Conserved strings in five Pauli strings on four qubits

Each site has a spin ½ with Pauli matrices X, Y, Z, and a string is a product of these. Find the lowest eigenvalue E₀, and the next, of
  (a) H = Y₁ − 2Y₁X₄ − 2X₂Z₃ + Z₂Y₃ + 2X₂X₄
  (b) H = −2Y₁ + 2Y₁X₄ − 3X₂Z₃ + 3Z₂Y₃ − 4X₂X₄
  (c) H = −Y₁ + Y₁X₄ + 2X₂Z₃ − Z₂Y₃ + 2X₂X₄

Lower bounds are rounded down.

(a) A sum Σ aP of mutually anticommuting strings squares to Σ a², so it is at least −√(Σ a²). Splitting the terms into such groups,
  Z₂Y₃ + 2X₂X₄ ≥ −√(1 + 4) = −√5
  Y₁ − 2X₂Z₃ − 2Y₁X₄ ≥ −5 (term by term)
and E₀ ≥ −5 − √5 ≥ −7.2361.

The independent strings q₁ = Y₁, q₂ = X₂Z₃ and q₃ = Y₁X₄ commute with each other and with every term, so each can be set to ±1. Since Y₁ = q₁, Y₁X₄ = q₃, X₂Z₃ = q₂,
  H = q₁ − 2q₃ − 2q₂ + Z₂Y₃ + 2X₂X₄.
Here Z₂Y₃ and X₂X₄ anticommute. In a sector their sum is traceless, and gives a square root with either sign.

Each row is a sector. Its lowest level is the constant, if any, minus the length of each vector of coefficients.
q₁ q₂ q₃ | constant | coefficients of Z₂Y₃, X₂X₄ | lowest level
+ + + | −3 | (1, 2) | −3 − √5 ≈ −5.236
+ + − | 1 | (1, 2) | 1 − √5 ≈ −1.236
+ − + | 1 | (1, 2) | 1 − √5 ≈ −1.236
+ − − | 5 | (1, 2) | 5 − √5 ≈ 2.764
− + + | −5 | (1, 2) | −5 − √5 ≈ −7.236
− + − | −1 | (1, 2) | −1 − √5 ≈ −3.236
− − + | −1 | (1, 2) | −1 − √5 ≈ −3.236
− − − | 3 | (1, 2) | 3 − √5 ≈ 0.764

Each choice of the q's and of the roots' signs holds one state. So E₀ = −5 − √5 ≈ −7.2361, with one state. The next level is −3 − √5, and the gap is 2. The first bound was already exact.

(b) Grouping the terms,
  3Z₂Y₃ − 4X₂X₄ ≥ −√(9 + 16) = −5
  −2Y₁ − 3X₂Z₃ + 2Y₁X₄ ≥ −7 (term by term)
and E₀ ≥ −12.

As before,
  H = −2q₁ + 2q₃ − 3q₂ + 3Z₂Y₃ − 4X₂X₄.

q₁ q₂ q₃ | constant | coefficients of Z₂Y₃, X₂X₄ | lowest level
+ + + | −3 | (3, −4) | −8
+ + − | −7 | (3, −4) | −12
+ − + | 3 | (3, −4) | −2
+ − − | −1 | (3, −4) | −6
− + + | 1 | (3, −4) | −4
− + − | −3 | (3, −4) | −8
− − + | 7 | (3, −4) | 2
− − − | 3 | (3, −4) | −2

Each choice of the q's and of the roots' signs holds one state. So E₀ = −12, with one state. The next level is −8, and the gap is 4. The first bound was already exact.

(c) Grouping the terms,
  −Z₂Y₃ + 2X₂X₄ ≥ −√(1 + 4) = −√5
  −Y₁ + 2X₂Z₃ + Y₁X₄ ≥ −4 (term by term)
and E₀ ≥ −4 − √5 ≥ −6.2361.

As before,
  H = −q₁ + q₃ + 2q₂ − Z₂Y₃ + 2X₂X₄.

q₁ q₂ q₃ | constant | coefficients of Z₂Y₃, X₂X₄ | lowest level
+ + + | 2 | (−1, 2) | 2 − √5 ≈ −0.236
+ + − | 0 | (−1, 2) | −√5 ≈ −2.236
+ − + | −2 | (−1, 2) | −2 − √5 ≈ −4.236
+ − − | −4 | (−1, 2) | −4 − √5 ≈ −6.236
− + + | 4 | (−1, 2) | 4 − √5 ≈ 1.764
− + − | 2 | (−1, 2) | 2 − √5 ≈ −0.236
− − + | 0 | (−1, 2) | −√5 ≈ −2.236
− − − | −2 | (−1, 2) | −2 − √5 ≈ −4.236

Each choice of the q's and of the roots' signs holds one state. So E₀ = −4 − √5 ≈ −6.2361, with one state. The next level is −2 − √5, and the gap is 2. The first bound was already exact.